Relaxation rate of a facilitated spin chain with additive rates

In equilibrium the sites of an infinite chain independently hold 0 or 1, with probabilities 2/3 and 1/3. Site i is redrawn at a rate equal to the number of the sets {i − 2}, {i + 1} and {i + 2} that hold only 1's. Bound the generator's gap Δ.

All bounds are rounded outwards (lower ones down, upper ones up). The percentage width comes from the printed bounds.

Minus the generator is H = Σhᵢ, where hᵢ = g(1 − average over site i), and the rate g depends on the context, which is written with a dot for that site. A site with 11 on its right is always mobile, so that string can spread to free any site, and only constants are invariant.

On 2 free sites (in parentheses) between fixed ones, the slowest blocks of H are
00(00,01,10,11)01 (and 1 more with this spectrum): [[1,−1,0,0], [−2,3,0,−1], [0,0,1,−1], [0,−2,−2,4]]/3, characteristic polynomial x(x − 1)(3x² − 6x + 1), eigenvalues 0, (3 − √6)/3, 1, (3 + √6)/3
00(00,01,10,11)10 (and 2 more with this spectrum): [[2,−1,−1,0], [−2,4,0,−2], [−2,0,3,−1], [0,−4,−2,6]]/3, characteristic polynomial x(x − 1)(3x² − 12x + 10), eigenvalues 0, 1, (6 − √6)/3, (6 + √6)/3
00(01,11)00 (and 1 more with this spectrum): [[1,−1], [−2,2]]/3, eigenvalues 0, 1
01(00,01,10,11)01: [[2,−2,0,0], [−4,5,0,−1], [0,0,2,−2], [0,−2,−4,6]]/3, characteristic polynomial x(x − 2)(3x² − 9x + 2), eigenvalues 0, (9 − √57)/6, 2, (9 + √57)/6
10(00,01,10,11)10: [[3,−1,−2,0], [−2,5,0,−3], [−4,0,5,−1], [0,−6,−2,8]]/3, characteristic polynomial x(x − 1)(3x² − 18x + 25), eigenvalues 0, 1, (9 − √6)/3, (9 + √6)/3

On 3 free sites, the slowest blocks of H are
00(001,010,011,100,101,110,111)00: [[2,0,−1,0,−1,0,0], [0,1,0,0,0,−1,0], [−2,0,4,0,0,0,−2], [0,0,0,1,−1,0,0], [−2,0,0,−2,5,0,−1], [0,−2,0,0,0,3,−1], [0,0,−4,0,−2,−2,8]]/3, characteristic polynomial x(729x⁶ − 5832x⁵ + 16848x⁴ − 22140x³ + 13293x² − 3084x + 190), eigenvalues 0, 0.0944, 0.326, 1.01, 1.34, …
10(000,001,010,011,100,101,110,111)00: [[1,0,0,0,−1,0,0,0], [0,3,0,−1,0,−2,0,0], [0,0,2,0,0,0,−2,0], [0,−2,0,5,0,0,0,−3], [−2,0,0,0,3,−1,0,0], [0,−4,0,0,−2,7,0,−1], [0,0,−4,0,0,0,5,−1], [0,0,0,−6,0,−2,−2,10]]/3, characteristic polynomial x(729x⁷ − 8748x⁶ + 39933x⁵ − 88074x⁴ + 97587x³ − 50424x² + 9367x − 450), eigenvalues 0, 0.0728, 0.231, 1.08, 1.28, …

Upper bounds. A test function Σₓe^(ikx)uₓ gives Δ ≤ f/S, its Dirichlet form over its variance, per site. Below, [w] is 1 where the string w occurs and 0 elsewhere. For u = [000000] at k = 0, f sums probability × rate × |change|² over one direction of each move that contributes: 00000(1→0)01 64/6561 × 2/3 × 4; 00000(1→0)10 64/6561 × 2/3 × 1; 00000(1→0)11 32/6561 × 4/3 × 1; 10000(1→0)01 32/6561 × 2/3 × 1; 10(1→0)00000 64/6561 × 2/3 × 4; 10(1→0)00001 32/6561 × 2/3 × 1; 11(1→0)00000 32/6561 × 2/3 × 1. S is the Fourier sum of the covariances at all distances, and both come from unrounded values. The best few distinct bounds from each length of string, with k the best multiple of π/2 or π/3 for each u:
u | mean | covariance at distance 0, 1, … | k | S | f | Δ ≤
[0] | 2/3 | 2/9 | 0 | 2/9 | 2/9 | 1
[00] | 4/9 | 20/81, 8/81 | 0 | 4/9 | 92/243 | 23/27
[10] | 2/9 | 14/81, −4/81 | π | 22/81 | 58/243 | 29/33
[000] | 8/27 | 152/729, 80/729, 32/729 | 0 | 376/729 | 184/729 | 23/47
[010] | 4/27 | 92/729, −16/729, 8/729 | π | 140/729 | 136/729 | 34/35
[0000] | 16/81 | 1040/6561, 608/6561, 320/6561, 128/6561 | 0 | 3152/6561 | 368/2187 | 69/197
[00000] | 32/243 | 0.114, 0.0704, 0.0412, 0.0217, … | 0 | 7840/19683 | 736/6561 | 69/245
[000000] | 64/729 | 0.0801, 0.0508, 0.0313, 0.0183, … | 0 | 0.308 | 0.0748 | 0.243
Optimizing u on 2, 3, 7, 9 sites (2, 4, 64, 256 parameters, 0.6 s) gives Δ ≤ 0.851, 0.392, 0.177, 0.148 at k = 0.

Lower bounds. Let εₘ be the least nonzero level of m consecutive terms with the worst fixed boundary. Terms more than 2 apart commute, so their products are ≥ 0, and ‖h‖ ≤ 3. Squaring the block and adding its translates, as Knabe did, then gives Δ ≥ (mεₘ − 2² × 3)/(m − 2), which no length below makes positive. More flexibly, a semidefinite program makes Σᵢⱼhᵢhⱼ/(m − |i − j|) − γΣhᵢ/m + Y⊗1 − 1⊗Y ≥ 0 on the block, where Y acts on the excited states of m − 1 terms, within each class of strings that they connect. Over all translates Y cancels and only distant products are missing, so H² ≥ γH and Δ ≥ γ.
m | largest matrix | εₘ ≥ | that boundary | unknowns in Y | γ | seconds
3 | 8 | 0.0728 | 10…00 | 87 | fails (≈ −0.53) | 0.05
4 | 16 | 0.0566 | 10…00 | 441 | fails (≈ −0.22) | 0.1
5 | 32 | 0.0704 | 10…00 | 1905 | 0.0201 | 2
6 | 64 | 0.0596 | 10…00 | 7905 | 0.0285 | 82
7 | 128 | 0.0591 | 10…00 | – | not run | 0.1
8 | 256 | 0.0540 | 10…00 | – | not run | 0.6

What mattered at m = 5. Each version of that inequality is limited by a worst block state (uncertified), whose products at distance 0, 1, … add up to about the best γ, in units of its energy. With Y = 0 it has 9, 1, 47, 4, 39% of its energy on successive terms, whereas Y forces equal shares.
version | % of its energy in the leading contexts | products by distance | γ
Y = 0 | 10·00: 36, 11·00: 32, 11·01: 4, 00·01: 4, the rest: 24 | 1.235, −0.045, −1.737, 0.015, 0.050 | none
no products beyond distance 2 | 00·01: 39, 10·00: 26, 00·10: 9, 00·11: 7, the rest: 19 | 1.232, −0.166, −1.297 | none
full | 10·00: 40, 00·01: 34, 00·11: 7, 00·10: 6, the rest: 13 | 1.1423, −0.1189, −1.0777, 0.0352, 0.0391 | 0.0201

So 0.0285 ≤ Δ ≤ 0.148, a width of 81% of the upper bound.